Building the Kantorovich potential of four electrons on 8 sites of a kagome lattice

A finite lattice model has four electrons, at most one per site. Along two unit vectors at 60°, the sites are A (4,0), B (4,1), C (0,2), D (1,2), E (2,2), F (3,2), G (0,3), H (2,3):

        A
         B
  C D E F
   G   H

The Coulomb pair energy 36/r is rounded to w = 36, 21, 18, 14, 12, 10, 10 at squared distances r² = 1, 3, 4, 7, 9, 12, 13. The mean occupations are ρ = A 0.9, B 0.6, C 0.3, D 0.2, E 0.2, F 0.2, G 0.8, H 0.8. A plan is a mixture of configurations (lists of occupied sites) with these means, and V is the least mean repulsion of any plan. No quantum state with these occupations has less.

The pair energies are
   B  C  D  E  F  G  H
A 36 10 14 18 21 10 14
B    10 14 21 36 10 18
C       36 18 12 36 14
D          36 18 36 21
E             36 21 36
F                14 36
G                   18

Given any potential u on the sites, call a configuration's repulsion minus its sum of u its net energy. If c is the lowest of the 70 net energies, averaging gives V ≥ c + Σ u_i ρ_i. Start from the Hartree potential Σ_{j≠i} w_ij ρ_j, rounded: u = A 54, B 72, C 68, D 88, E 94, F 95, G 54, H 61. The lowest is BCDF, with c = 126 − 72 − 68 − 88 − 95 = −197, so V ≥ −197 + 259.6 = 62.6.

If every lowest configuration has at most k electrons in a set S, but ρ(S) > k, raising u on S by δ gains δ(ρ(S) − k), until a fuller configuration ties. Each step scans many sets for an S with a large gain. It lists the configurations that are lowest, then one that ties with them soonest and its present net energy.
1. S = ABGH has ρ = 3.1 but gets 1 from BCDF. BDFG has 2 there, at 128 − 72 − 88 − 95 − 54 = −181, so δ = 16. Now u = (70, 88, 68, 88, 94, 95, 70, 77), c = −213, V ≥ 96.2.
2. S = ABGH has ρ = 3.1 but gets at most 2 from BCDF, BDFG. ABDH has 3 there, at 117 − 70 − 88 − 88 − 77 = −206, so δ = 7. Now u = (77, 95, 68, 88, 94, 95, 77, 84), c = −227, V ≥ 103.9.
3. S = ACDEGH has ρ = 3.2 but gets at most 3 from ABDH, ABEG, ABGH, BDFG, BDGH. AEGH has 4 there, at 117 − 77 − 94 − 77 − 84 = −215, so δ = 12. Now u = (89, 95, 80, 100, 106, 95, 89, 96), c = −263, V ≥ 106.3.
4. S = CF has ρ = 0.5 but gets none from ABDH, ABEG, ABGH, AEGH, BDGH. ACEH has 1 there, at 110 − 89 − 80 − 106 − 96 = −261, so δ = 2. Now u = (89, 95, 82, 100, 106, 97, 89, 96), c = −263, V ≥ 107.3.
5. S = CG has ρ = 1.1 but gets at most 1 from ABDH, ABEG, ABGH, ACEH, AEGH, BDGH. BCEG has 2 there, at 116 − 95 − 82 − 106 − 89 = −256, so δ = 7. Now u = (89, 95, 89, 100, 106, 97, 96, 96), c = −270, V ≥ 108.
6. S = F has ρ = 0.2 but gets none from ABEG, ABGH, ACEH, AEGH, BCEG, BCGH, BDGH. ADFG has 1 there, at 113 − 89 − 100 − 97 − 96 = −269, so δ = 1. Now u = (89, 95, 89, 100, 106, 98, 96, 96), c = −270, V ≥ 108.2.

The lowest configurations can now be mixed into ρ, and such a plan attains the bound:
probability | configuration | repulsion | sum of u
0.5 | ABGH | 36 + 10 + 14 + 10 + 18 + 18 = 106 | 376
0.2 | ACEH | 10 + 18 + 14 + 18 + 14 + 36 = 110 | 380
0.2 | ADFG | 14 + 21 + 10 + 18 + 36 + 14 = 113 | 383
0.1 | BCGH | 10 + 10 + 18 + 36 + 14 + 18 = 106 | 376
Hence V = 0.5·106 + 0.2·110 + 0.2·113 + 0.1·106 = 108.2, which is 21.84 below the mean field, Σ_{i<j} w_ij ρ_i ρ_j = 130.04. Relative to that 21.84, the gap was 209% initially, 55% after step 1, 8.7% after step 3 and 0.92% after step 5.